How low can the lattice energy of rigid-ion Rb₄I₂S be, over all crystal structures?

Ions are modelled as classical hard spheres with central point charges: Rb⁺ of radius 1.5 Å, I⁻ of radius 2.2 Å and S²⁻ of radius 1.85 Å. Two ions that don't overlap have the energy Z_i Z_j/r, with r in Å, so the unit is e²/(4πε₀ Å), about 14.4 eV. The radii only define a model, which needn't reproduce a real compound. Bound E₀, the infimum of the Ewald energy per formula unit over all periodic arrangements with the composition Rb₄I₂S, at any density and with any cell.

Bounds are rounded outwards (lower ones down, upper ones up), and the separate crystals' energies up. Gaps come from the printed bounds, as does the final percentage saved, which is rounded up.

Onsager spreads each charge over its ion's surface. By Newton's theorem no pair energy changes, and the total with the self-energies Z²/(2R) is a nonnegative field energy. So E₀ ≥ −(4/1.5 + 2/2.2 + 4/1.85)/2 ≈ −(2.6667 + 0.9091 + 2.1622)/2 ≥ −2.869. Shells of like sign may overlap, since that only lowers their repulsion. So the cations' shells can grow by δ if the anions' shrink by δ. The best δ solves 4/(1.5 + δ)² = 2/(2.2 − δ)² + 4/(1.85 − δ)², and δ = 0.05 gives E₀ ≥ −(4/1.55 + 2/2.15 + 4/1.8)/2 ≈ −(2.5806 + 0.9302 + 2.2222)/2 ≥ −2.867.

The contact distances are Rb–Rb 3, Rb–I 3.7, Rb–S 3.35, I–I 4.4, I–S 4.05, S–S 3.7, and the radius ratios are 0.68 and 0.81. Each structure type (or its antitype) below has its free parameters tuned within a range and is shrunk until ions touch. Only the nearest shells are listed.
type | I around Rb | S around Rb | touching, to 0.5% | volume (Å³) | E, at most
K₂NiF₄ (c/a = 2.93) | 0.5 at 3.70, 2 at 4.33 | 1.5 at 3.35, 4 at 7.49 | Rb–I, Rb–S | 440 | −2.274
spinel | 3 at 3.70, 1 at 6.41 | 1 at 3.36, 3 at 6.25 | Rb–I, Rb–S | 425 | −2.268
The first is I4/mmm with a = 6.700 and c/a = 2.925, I at (0, 0, 0.36), S at (0, 0, 0), Rb at (0, 1/2, 0) and (0, 0, 0.171). Separate crystals, 2 RbI (rock salt type, −0.472 each) + Rb₂S (fluorite type, −1.504), give −2.448, which is lower.
The K₂NiF₄ type lies 0.593 above the better smearing bound. No shells overlap in it, so all of that is field energy.

More generally, replace each pair energy by a smooth h_ij(r) that is no larger beyond contact. If the matrix of Fourier transforms ĥ_ij(k) is positive semidefinite, the sum of h over all pairs and self-pairs is a sum of squares over k, so E₀ ≥ −[4h_RbRb(0) + 2h_II(0) + h_SS(0)]/2. A semidefinite program takes h_ij as a Gaussian-smoothed pair energy plus a polynomial in r² times a Gaussian, and interval arithmetic verifies it. Its dual is the relaxed optimum, a set of neighbour shells (uncertified, and counted only above 0.02 neighbours) that no crystal need have. Gaps are relative to the best lattice energy found.
method | I touching Rb | S touching Rb | h_RbRb(0), h_II(0), h_SS(0) | lower bound | gap | seconds (per Gaussian width)
ionic radii | – | – | 0.6667, 0.4545, 2.1622 | −2.869 | 17% | –
shifted radii | – | – | 0.6452, 0.4651, 2.2222 | −2.867 | 17% | –
degree 3 | 2.93 | 3.52 | 0.565, 0.444, 2.069 | −2.609 | 6.6% | 0.3
degree 7 | 2.82 | 3.21 | 0.569, 0.423, 2.009 | −2.566 | 4.8% | 0.6
degree 15 | 2.75 | 3.16 | 0.569, 0.421, 2.003 | −2.561 | 4.6% | 1.4
degree 23 | 2.75 | 3.16 | 0.5693, 0.4205, 2.0026 | −2.561 | 4.6% | 2.4
So −2.561 ≤ E₀ ≤ −2.448.

nearest shells | relaxed optimum | K₂NiF₄ type
Rb around Rb | 9.51 at 4.08, 16.8 at 6.22 | 6 at 4.74, 2 at 5.66
I around Rb | 2.75 at 3.70, 7.65 at 6.86 | 0.5 at 3.70, 2 at 4.33
S around Rb | 3.16 at 3.35, 8.95 at 6.45 | 1.5 at 3.35, 4 at 7.49
I around I | 3.82 at 7.45, 9.33 at 9.17 | 1 at 5.49, 4 at 6.41
S around I | 4.7 at 5.05, 2.28 at 7.04 | 4 at 5.47, 1 at 7.06
S around S | 7.3 at 4.62, 7.61 at 6.64 | 4 at 6.70, 4 at 9.48
Without the hard cores between like charges, the gap grows by less than a hundredth of itself.

So forming Rb₄I₂S from the separate crystals above can save at most 4.7% of their lattice energy.